Gap of a valence-bond solid of spins 3/2, 1 and 2

An infinite chain repeats the sites A, B, C, D, E, F, of spins 3/2, 1, 1, 1, 3/2, 2. H = Σhᵢ has P(5/2) on AB, P(2) on BC, P(2) on CD, P(5/2) on DE, P(5/2) + 2P(7/2) on EF and P(5/2) + 2P(7/2) on FA, where P(J) projects two neighbours on total spin J. Bound the bulk gap Δ.

All bounds are rounded outwards (lower ones down, upper ones up). The percentage width comes from the printed bounds, as does the percentage after “at least”, which is rounded down.

The ground state Ω has n = 1, 1, 1, 1, 2, 2 spin-½ singlets on AB, BC, CD, DE, EF, FA, which caps J at 3/2, 1, 1, 3/2, 3/2, 3/2, and is unique by the AKLT argument. With x = Sᵢ·Sᵢ₊₁:
AB, DE: J = 1/2, 3/2, 5/2 has x = −5/2, −1, 3/2, so h = (2x + 5)(x + 1)/20
BC, CD: J = 0, 1, 2 has x = −2, −1, 1, so h = (x + 2)(x + 1)/6
EF, FA: J = 1/2, 3/2, 5/2, 7/2 has x = −9/2, −3, −1/2, 3, so h = −(2x + 9)(x + 3)(5x − 29)/630

Upper bounds. The single mode ΣuᵢSᵢᶻΩ is orthogonal to Ω. Sᵢᶻ raises a bond's total spin J by at most 1, so the bond costs K|uᵢ − uᵢ₊₁|², with K the product of the top J's probability, the mean squared matrix element and the first penalty. Correlations are ⟨SᵢᶻSⱼᶻ⟩ = (Sᵢ+1)(Sⱼ+1)/3 times −n/(n+2) for each bond between.
bond | J: probability | squared element | K | −n/(n+2)
AB | 1/2: 4/9, 3/2: 5/9 | 3/2 → 5/2: 3/10 | 1/6 | −1/3
BC | 0: 1/3, 1: 2/3 | 1 → 2: 5/18 | 5/27 | −1/3
CD | 0: 1/3, 1: 2/3 | 1 → 2: 5/18 | 5/27 | −1/3
DE | 1/2: 4/9, 3/2: 5/9 | 3/2 → 5/2: 3/10 | 1/6 | −1/3
EF | 1/2: 1/2, 3/2: 1/2 | 3/2 → 5/2: 7/10 | 7/20 | −1/2
FA | 1/2: 1/2, 3/2: 1/2 | 3/2 → 5/2: 7/10 | 7/20 | −1/2
For uᵢ = (−1)ⁱ a cell has energy 758/135 and squared norm 6752/323, so Δ ≤ 0.269. Multiplying uᵢ by 2, 2, 1, 2, 2, 2 on A, B, C, D, E, F changes these to 298/15 and 1278/17, so Δ ≤ 0.265. Optimizing a plane wave that alters Ω's matrix-product tensors on 1, 2, 3, 4 sites (19, 63, 196, 612 parameters, 2 s) gives Δ ≤ 0.264, 0.2352, 0.23392, 0.23379 at a phase per cell of 0. On 3 sites, waves with Sᶻ = 0, 1, 2 give 0.23392, 0.23392, 0.598.

On three sites the penalized spins of the two bonds overlap by 6j symbols. The lowest sectors of h₁ + h₂ with several states in which both bonds can be penalized:
sites | total spin | bond spins | overlaps | least nonzero level
ABC | 3/2 | 5/2 × 2 | [[√5/10]] | 20E² − 40E + 19 = 0, E = (10 − √5)/10
ABC | 5/2 | 5/2 × 2 | [[√30/10]] | 10E² − 20E + 7 = 0, E = (10 − √30)/10
BCD | 1 | 2 × 2 | [[1/6]] | 5/6
BCD | 2 | 2 × 2 | [[1/2]] | 1/2
DEF | 3/2 | 5/2 × 5/2 | [[3/10]] | 7/10
DEF | 5/2 | 5/2 × 5/2,7/2 | [[6√14/35,1/√35]] | 175E³ − 700E² + 793E − 196 = 0, E = 0.3411
DEF | 7/2 | 5/2 × 5/2,7/2 | [[3√105/35,2√70/35]] | 35E² − 140E + 132 = 0, E = (70 − 2√70)/35
EFA | 1 | 5/2 × 5/2 | [[3/10]] | 7/10
EFA | 2 | 5/2,7/2 × 5/2,7/2 | [[47/70,4√3/35], [4√3/35,1/35]] | (350E² − 795E + 196)(350E² − 1305E + 1176) = 0, E = 0.2814
EFA | 3 | 5/2,7/2 × 5/2,7/2 | [[23/35,6√10/35], [6√10/35,1/7]] | 8/7
CDE has the same least levels as ABC.
FAB has the same least levels as DEF.
Over all sectors, listed or not, the nonzero levels are at least 0.4522 on ABC and CDE; 1/2 on BCD; 0.3411 on DEF and FAB; 0.2814 on EFA. As H² ≥ Σ(hᵢ + hᵢ₊₁)² − Σhᵢ², and h² is at most its largest weight times h, H² ≥ γH holds with γ, set by EF, equal to 0.3411 + 0.2814 − 2, which is not positive.

Lower bounds. Let εₘ be the least nonzero level of m consecutive terms with open ends. Terms more than 1 apart commute, so their products are ≥ 0, and ‖h‖ ≤ 2. Squaring the block and adding its translates, as Knabe did, then gives Δ ≥ (mεₘ − 2)/(m − 1), which no length below makes positive. Gosset and Mozgunov's weights j(m + 1 − j) on the terms give (28/27)(ε₆ − 3/14) at m = 6. More flexibly, a semidefinite program makes Σᵢⱼhᵢhⱼ/(m − |i − j|) − γΣhᵢ/m + Y⊗1 − 1⊗Y ≥ 0 on the block, where Y acts on the excited states of m − 1 terms, within each total spin. Over all translates Y cancels and only distant products are missing, so H² ≥ γH and Δ ≥ γ.
m | largest matrix | εₘ ≥ | its total spin and sites | Gosset–Mozgunov | unknowns in Y | γ | seconds
2 | 4 | 0.2814 | 2, EFA | none | 8 | fails (≈ −0.25) | 0.05
3 | 10 | 0.2676 | 2, DEFA | none | 74 | 0.175 | 0.4
4 | 27 | 0.2417 | 2, DEFAB | none | 640 | 0.2294 | 0.8
5 | 73 | 0.2459 | 1, CDEFAB | none | 5657 | 0.23311 | 33
6 | 284 | 0.2433 | 2, BCDEFAB | 0.0300 | – | not run | 1

What mattered at m = 4. Each version of that inequality is limited by a worst block state (uncertified), whose products at distance 0, 1, … add up to about the best γ, in units of its energy. With Y = 0 it has 14, 36, 36, 14% of its energy on successive terms, whereas Y forces equal shares, on average over where the block starts.
version | % of its energy in the leading parts of h | products by distance | γ
Y = 0 | EF(5/2): 35.6, FA(5/2): 35.6, AB(5/2): 13.9, DE(5/2): 13.9, the rest: 1.0 | 1.0098, −1.0985, 0.1275, 0.0014 | 0.0400
no products beyond distance 1 | EF(5/2): 29, FA(5/2): 29, AB(5/2): 15, DE(5/2): 15, the rest: 12 | 1.0171, −1.0049 | 0.0121
full | EF(5/2): 30, FA(5/2): 30, AB(5/2): 14, DE(5/2): 14, the rest: 12 | 1.007, −0.877, 0.097, 0.002 | 0.2294

So 0.23311 ≤ Δ ≤ 0.23379, a width of 0.29% of the upper bound. The bound from the best explicit u above is too high by at least 13%.